H₄³⁺ as an irregular planar cluster: a lower bound from the local energy, built term by term

An electron moves around these fixed nuclei, with positions (x, y, z) in bohr:
  1: charge 1 at (−0.3, 0.6, 0)
  2: charge 1 at (0.5, −0.8, 0)
  3: charge 1 at (1, 0.4, 0)
  4: charge 1 at (−1.3, −0.2, 0)
E is the ground-state energy. In atomic units, without the constant repulsion between the nuclei, H = −∇²/2 + V, where V is the sum over the nuclei of −(charge)/(distance from the nucleus). Write Δ for ∇².
A variational calculation with many Gaussians gives E ≈ −2.7474 (computed). The task is to prove a lower bound without a basis set.

Terms that are alike share a coefficient, and are written as sums:
  Σ is over all the nuclei
  Σ_A is over nucleus 1
  Σ_B is over nucleus 2
  Σ_C is over nucleus 3
  Σ_D is over nucleus 4
  Σ_K is over the pair (1, 3), 1.3 apart
  Σ_L is over the pair (1, 4), 1.3 apart
  Σ_M is over the pair (2, 3), 1.3 apart
  Σ_N is over the pair (1, 2), 1.6 apart
  Σ_T is over the triple (1, 2, 3)
Inside a sum, a, b and d are the electron's distances from the first, second and third nucleus. So |∇a| = 1 and Δa = 2/a, and c = ∇a·∇b is the cosine of the angle between the directions to the two nuclei. Also r² = x² + y² + z².

The local energy of φ = exp(−S) is
  W = Hφ/φ = V + ΔS/2 − |∇S|²/2.
For any state ψ, integration by parts gives ⟨ψ|H − W|ψ⟩ = ∫|∇ψ − ψ∇φ/φ|²/2 ≥ 0, so E ≥ inf W (Barta's inequality). Here S must be finite inside the region. It may have cusps, but no kink across a surface, which would add a delta function to W. W is concave in the coefficients of S, so optimizing them is a convex problem with one constraint for each configuration, and only a few constraints are active. Adding a multiple of f to S changes W at the rate Δf/2 − ∇S·∇f. It can raise the best bound by at most its coefficient times the sum of these rates, weighted by the active constraints' Lagrange multipliers. Limits are for ε → 0⁺. Where W diverges, the constraint is that its leading coefficient is not negative, and the rates are those of that coefficient. The rates use the printed coefficients. Multipliers and optimized values are only computed. The multipliers add up to 1, apart from those where W diverges, and negligible ones are left out. “Proved” means that W ≥ the bound was verified for all configurations by interval arithmetic on boxes, with 1/r as a coordinate far away, and with each pole bounded through its coefficient. Proved bounds are rounded down, and the gaps and their percentages come from the bounds and E as printed.

Start with S = α Σ_A(a) + β Σ_B(a) + γ Σ_C(a) + δ Σ_D(a), a product of orbitals on all the nuclei. W's poles at the nuclei must not be negative, so α ≥ 1, β ≥ 1, γ ≥ 1 and δ ≥ 1. But far away all the ∇a are parallel, so |∇S|² tends to at least 16, and the best bound is only −8. S needs each cusp only near its own nucleus.

Each new term comes from a scan of simple ones, with additive constants sized from the variational calculation. Every candidate in turn is added, with all the coefficients roughly optimized, and one is picked by how close its bound comes to the computed E, with a penalty for a long formula. The other candidates shown are sampled afterwards, favouring those that gain, but leaving out any that beat it or nearly tie. Pairs of the candidates shown are tried too, though some may be skipped. A pair is kept only if it looks clearly better than those tried that include the term picked and have no tiny coefficient. The search also tries dropping a term that it added earlier, or changing any additive constant in it. These tries are reported only when they are adopted.

Round 1. About 330 candidates are tried for a term ηf, including these:
  f = Σ_N(a/(a + b)), Δf = Σ_N(2/(a(a + b)) − 2(2 + c)/(a + b)² − 2a/(b(a + b)²) + 4a(1 + c)/(a + b)³).
  f = ln(Σ(exp(−1.2a))), for which, with m for the sum, ∇m = Σ((−1.2 exp(−1.2a))∇a), Δm = Σ((1.44 − 2.4/a) exp(−1.2a)) and Δf = Δm/m − |∇m|²/m².
  f = ln(Σ(a)), for which, with m for the sum, ∇m = Σ((1)∇a), Δm = Σ(2/a) and Δf = Δm/m − |∇m|²/m².
  f = ln(Σ_A(exp(−2a)) + Σ_B(exp(−2a)) + 0.7 Σ_C(exp(−2a)) + Σ_D(exp(−2a))).
With all the coefficients optimized again:
  f | best η | bound
  Σ_N(a/(a + b)) | no gain (meaning under about 1% of what is left to gain)
  ln(Σ(exp(−1.2a))) | −1.1 | −2.84
  ln(Σ(a)) | 2.9 | −6.77
  ln(Σ_A(exp(−2a)) + Σ_B(exp(−2a)) + 0.7 Σ_C(exp(−2a)) + Σ_D(exp(−2a))) | −0.46 | −2.96
Keep ln(Σ(exp(−1.2a))), so that S = α Σ_A(a) + β Σ_B(a) + γ Σ_C(a) + δ Σ_D(a) + η ln(Σ(exp(−1.2a))).
With η = −1.06, δ = 0.1, γ = 0.166, β = 0.16 and α = 0.27, E ≥ −2.844 is proved, which leaves a gap of 0.097 to the computed E.
At the optimum, the active constraints are:
  (1) (−0.1, 0, 0.6), 0.87 from nucleus 1: multiplier 0.34
  (2) (−0.73, 0.81, 0), 0.48 from nucleus 1: multiplier 0.32
  (3) (1.14, −0.28, 0), 0.69 from nucleus 3: multiplier 0.29
  (4) (1.3, 0.4, 0), 0.30 from nucleus 3: multiplier 0.03
  (5) (0.7, −1, 0), 0.28 from nucleus 2: multiplier 0.02

Round 2. About 270 candidates are tried for a term ζf, including these:
  f = Σ_D(√(3 + a²)), Δf = Σ_D(3/√(3 + a²) − a²/((3 + a²)√(3 + a²))).
  f = Σ_L(ln(a² + b²)), Δf = Σ_L(12/(a² + b²) − 4a²/(a² + b²)² − 4b²/(a² + b²)² − 8abc/(a² + b²)²).
  f = Σ_M(a/(0.3 + b)), Δf = Σ_M(2/(a(0.3 + b)) − 2a/(b(0.3 + b)²) − 2c/(0.3 + b)² + 2a/(0.3 + b)³).
  f = ln(Σ(1/(2 + a))), for which, with m for the sum, ∇m = Σ((−1/(2 + a)²)∇a), Δm = Σ(2/(2 + a)³ − 2/(a(2 + a)²)) and Δf = Δm/m − |∇m|²/m².
With all the coefficients optimized again:
  f | rates at (1), (2), (3), (4), (5) | weighted sum | best ζ | bound
  Σ_D(√(3 + a²)) | 0.39, 0.44, −0.59, −1.2, −0.73 | 0.052 | 0.083 | −2.840
  Σ_L(ln(a² + b²)) | 0.31, 1.1, −0.89, −1.3, −1.3 | 0.13 | no gain
  Σ_M(a/(0.3 + b)) | 0.31, −0.086, 1.4, −1.9, 0.94 | 0.45 | no gain
  ln(Σ(1/(2 + a))) | −0.0050, 0.056, 0.016, −0.0077, −0.051 | 0.020 | 1.2 | −2.820
Keep ln(Σ(1/(2 + a))), so that S = α Σ_A(a) + β Σ_B(a) + γ Σ_C(a) + δ Σ_D(a) + η ln(Σ(exp(−1.2a))) + ζ ln(Σ(1/(2 + a))).
With ζ = 1.2, η = −1.24, δ = 0.16, γ = 0.22, β = 0.208 and α = 0.3, E ≥ −2.823 is proved, which leaves a gap of 0.076.
At the optimum, the active constraints are:
  (1) (1.1, −0.3, 0), 0.71 from nucleus 3: multiplier 0.41
  (2) (−0.77, 0.7, 0), 0.48 from nucleus 1: multiplier 0.36
  (3) (−0.1, 0, 0.6), 0.87 from nucleus 1: multiplier 0.21
  (4) (−1/ε, 0, 0), far away: multiplier 0.02
  (5) (1 + ε, 0.4, 0), on nucleus 3: εW → γ − 0.814η − 0.188ζ − 1 (to three digits), multiplier 0.01

Round 3. About 270 candidates are tried for a term κf, including these:
  f = Σ_K(a/(a + b)), Δf = Σ_K(2/(a(a + b)) − 2(2 + c)/(a + b)² − 2a/(b(a + b)²) + 4a(1 + c)/(a + b)³).
  f = Σ_D(√(1 + a²)), Δf = Σ_D(3/√(1 + a²) − a²/((1 + a²)√(1 + a²))).
  f = ln(0.5 Σ_A(exp(−2a)) + Σ_B(exp(−2a)) + Σ_C(exp(−2a)) + Σ_D(exp(−2a))).
  f = Σ_K(ln(3 + ab)), Δf = Σ_K(2a/(b(3 + ab)) + 2b/(a(3 + ab)) + 2c/(3 + ab) − a²/(3 + ab)² − b²/(3 + ab)² − 2abc/(3 + ab)²).
With all the coefficients optimized again:
  f | rates at (1), (2), (3), (4), (5) | weighted sum | best κ | bound
  Σ_K(a/(a + b)) | −0.18, 0.11, −0.00021, 0, −0.76 | −0.042 | −0.065 | −2.819
  Σ_D(√(1 + a²)) | −0.68, 0.75, 0.43, −2.4, 0 | 0.034 | no gain
  ln(0.5 Σ_A(exp(−2a)) + Σ_B(exp(−2a)) + Σ_C(exp(−2a)) + Σ_D(exp(−2a))) | 0.16, 0.025, 0.84, 4.8, −1.8 | 0.33 | 0.15 | −2.798
  Σ_K(ln(3 + ab)) | 0.20, 0.34, 0.084, 0, 0.44 | 0.23 | 0.12 | −2.805
Keep ln(0.5 Σ_A(exp(−2a)) + Σ_B(exp(−2a)) + Σ_C(exp(−2a)) + Σ_D(exp(−2a))), so that S = α Σ_A(a) + β Σ_B(a) + γ Σ_C(a) + δ Σ_D(a) + η ln(Σ(exp(−1.2a))) + ζ ln(Σ(1/(2 + a))) + κ ln(0.5 Σ_A(exp(−2a)) + Σ_B(exp(−2a)) + Σ_C(exp(−2a)) + Σ_D(exp(−2a))).
With κ = 0.14, ζ = 1.17, η = −1.56, δ = 0.14, γ = 0.201, β = 0.189 and α = 0.244, E ≥ −2.8 is proved, which leaves a gap of 0.053.

Round 4. About 260 candidates are tried for a term νf, including these:
  f = ln(Σ_A(exp(−2a)) + Σ_B(exp(−2a)) + Σ_C(exp(−2a)) + 0.7 Σ_D(exp(−2a))).
  f = y/√(0.3 + r²), Δf = 3r²y/((0.3 + r²)²√(0.3 + r²)) − 5y/((0.3 + r²)√(0.3 + r²)).
  f = Σ_T(1/(a + b + d)).
  f = ln(Σ_A(exp(−2a)) + Σ_B(exp(−2a)) + Σ_C(exp(−2a)) + 2 Σ_D(exp(−2a))).
  f = Σ_M(ln(0.3 + (a − b)²)), Δf = Σ_M(4(a − b)/(a(0.3 + (a − b)²)) − 4(a − b)/(b(0.3 + (a − b)²)) + 4(1 − c)/(0.3 + (a − b)²) + 8(a − b)²(c − 1)/(0.3 + (a − b)²)²).
With all the coefficients optimized again:
  f | best ν | bound
  ln(Σ_A(exp(−2a)) + Σ_B(exp(−2a)) + Σ_C(exp(−2a)) + 0.7 Σ_D(exp(−2a))) | −0.050 | −2.796
  y/√(0.3 + r²) | 0.012 | −2.796
  Σ_T(1/(a + b + d)) | 0.10 | −2.792
  ln(Σ_A(exp(−2a)) + Σ_B(exp(−2a)) + Σ_C(exp(−2a)) + 2 Σ_D(exp(−2a))) | 0.10 | −2.787
  Σ_M(ln(0.3 + (a − b)²)) | no gain
Keep ln(Σ_A(exp(−2a)) + Σ_B(exp(−2a)) + Σ_C(exp(−2a)) + 2 Σ_D(exp(−2a))), so that S = α Σ_A(a) + β Σ_B(a) + γ Σ_C(a) + δ Σ_D(a) + η ln(Σ(exp(−1.2a))) + ζ ln(Σ(1/(2 + a))) + κ ln(0.5 Σ_A(exp(−2a)) + Σ_B(exp(−2a)) + Σ_C(exp(−2a)) + Σ_D(exp(−2a))) + ν ln(Σ_A(exp(−2a)) + Σ_B(exp(−2a)) + Σ_C(exp(−2a)) + 2 Σ_D(exp(−2a))).
With ν = 0.1, κ = 0.1, ζ = 1.2, η = −1.718, δ = 0.138, γ = 0.18, β = 0.1623 and α = 0.22, E ≥ −2.79 is proved, which leaves a gap of 0.043.
At the optimum, the active constraints are:
  (1) (0.31, −0.28, 0.63), 0.84 from nucleus 2: multiplier 0.44
  (2) (−0.66, −0.09, 0.54), 0.84 from nucleus 4: multiplier 0.22
  (3) (−0.44, 0.96, 0), 0.39 from nucleus 1: multiplier 0.21
  (4) (1.24, 0.28, 0), 0.27 from nucleus 3: multiplier 0.08
  (5) (−1/ε, 0, 0), far away: multiplier 0.03
  (6) (0.7, −0.9, 0), 0.22 from nucleus 2: multiplier 0.02

Round 5. About 260 candidates are tried for a term τf, including these:
  f = Σ_N(ln(0.3 + ab)), Δf = Σ_N(2a/(b(0.3 + ab)) + 2b/(a(0.3 + ab)) + 2c/(0.3 + ab) − a²/(0.3 + ab)² − b²/(0.3 + ab)² − 2abc/(0.3 + ab)²).
  f = Σ_K(ln(3 + ab)).
  f = Σ_N(ln(3 + ab)), Δf = Σ_N(2a/(b(3 + ab)) + 2b/(a(3 + ab)) + 2c/(3 + ab) − a²/(3 + ab)² − b²/(3 + ab)² − 2abc/(3 + ab)²).
  f = Σ_L(ln(a + b)), Δf = Σ_L(2/(a(a + b)) + 2/(b(a + b)) − 2(1 + c)/(a + b)²).
  f = x/√(1 + r²), Δf = 3r²x/((1 + r²)²√(1 + r²)) − 5x/((1 + r²)√(1 + r²)).
With all the coefficients optimized again:
  f | rates at (1), (2), (3), (4), (5), (6) | weighted sum | best τ | bound
  Σ_N(ln(0.3 + ab)) | −0.17, −0.40, −0.30, −0.96, 0, 4.2 | −0.22 | no gain
  Σ_K(ln(3 + ab)) | 0.0099, −0.022, 0.39, 1.1, 0, −0.34 | 0.16 | 0.095 | −2.780
  Σ_N(ln(3 + ab)) | 0.062, −0.0072, 0.42, −0.32, 0, 1.5 | 0.12 | 0.11 | −2.779
  Σ_L(ln(a + b)) | −0.18, 0.26, −0.075, −0.65, 0, −0.66 | −0.10 | −0.019 | −2.786
  x/√(1 + r²) | −0.25, 0.64, 0.42, −0.90, 0, −0.73 | 0.032 | no gain
Keep Σ_N(ln(3 + ab)), so that S = α Σ_A(a) + β Σ_B(a) + γ Σ_C(a) + δ Σ_D(a) + η ln(Σ(exp(−1.2a))) + ζ ln(Σ(1/(2 + a))) + κ ln(0.5 Σ_A(exp(−2a)) + Σ_B(exp(−2a)) + Σ_C(exp(−2a)) + Σ_D(exp(−2a))) + ν ln(Σ_A(exp(−2a)) + Σ_B(exp(−2a)) + Σ_C(exp(−2a)) + 2 Σ_D(exp(−2a))) + τ Σ_N(ln(3 + ab)).
With τ = 0.1, ν = 0.1, κ = 0.1, ζ = 1.3, η = −1.695, δ = 0.163, γ = 0.22, β = 0.146 and α = 0.191, E ≥ −2.781 is proved, which leaves a gap of 0.034.
At the optimum, the active constraints with the largest multipliers are:
  (1) (−0.51, 1.11, 0), 0.55 from nucleus 1: multiplier 0.27
  (2) (0.22, −0.33, 0.22), 0.59 from nucleus 2: multiplier 0.25
  (3) (−0.72, −0.06, 0.64), 0.87 from nucleus 4: multiplier 0.17
  (4) (−0.2, 0.1, 0.5), 0.71 from nucleus 1: multiplier 0.14

Round 6. About 260 candidates are tried for a term ξf, including these:
  f = xy/(0.3 + r²), Δf = 8r²xy/(0.3 + r²)³ − 14xy/(0.3 + r²)².
  f = Σ_K(ln(3 + ab)).
  f = Σ_K((a − b)³), Δf = Σ_K(−6a²/b + 30a + 6b²/a − 30b − 12ac + 12bc).
  f = ln(Σ(a)).
  f = Σ_K(a/(3 + b)), Δf = Σ_K(2/(a(3 + b)) − 2a/(b(3 + b)²) − 2c/(3 + b)² + 2a/(3 + b)³).
  f = xy/(1 + r²), Δf = 8r²xy/(1 + r²)³ − 14xy/(1 + r²)².
  f = Σ_D(√(1 + a²)).
With all the coefficients optimized again:
  f | best ξ | bound
  xy/(0.3 + r²) | 0.0060 | −2.777
  Σ_K(ln(3 + ab)) | 0.059 | −2.774
  Σ_K((a − b)³) | −0.0032 | −2.775
  ln(Σ(a)) | no gain
  Σ_K(a/(3 + b)) | −0.20 | −2.772
  xy/(1 + r²) | 0.017 | −2.777
  Σ_D(√(1 + a²)) | 0.021 | −2.778
Keep Σ_K(a/(3 + b)), so that S = α Σ_A(a) + β Σ_B(a) + γ Σ_C(a) + δ Σ_D(a) + η ln(Σ(exp(−1.2a))) + ζ ln(Σ(1/(2 + a))) + κ ln(0.5 Σ_A(exp(−2a)) + Σ_B(exp(−2a)) + Σ_C(exp(−2a)) + Σ_D(exp(−2a))) + ν ln(Σ_A(exp(−2a)) + Σ_B(exp(−2a)) + Σ_C(exp(−2a)) + 2 Σ_D(exp(−2a))) + τ Σ_N(ln(3 + ab)) + ξ Σ_K(a/(3 + b)).
With ξ = −0.2, τ = 0.1, ν = 0.1, κ = 0.105, ζ = 1.2, η = −1.676, δ = 0.157, γ = 0.197, β = 0.152 and α = 0.244, E ≥ −2.773 is proved, which leaves a gap of 0.026.

In all, S = 0.244 Σ_A(a) + 0.152 Σ_B(a) + 0.197 Σ_C(a) + 0.157 Σ_D(a) − 1.676 ln(Σ(exp(−1.2a))) + 1.2 ln(Σ(1/(2 + a))) + 0.105 ln(0.5 Σ_A(exp(−2a)) + Σ_B(exp(−2a)) + Σ_C(exp(−2a)) + Σ_D(exp(−2a))) + 0.1 ln(Σ_A(exp(−2a)) + Σ_B(exp(−2a)) + Σ_C(exp(−2a)) + 2 Σ_D(exp(−2a))) + 0.1 Σ_N(ln(3 + ab)) − 0.2 Σ_K(a/(3 + b))
gives E ≥ −2.773. The gap is 0.93% of the binding energy, −E.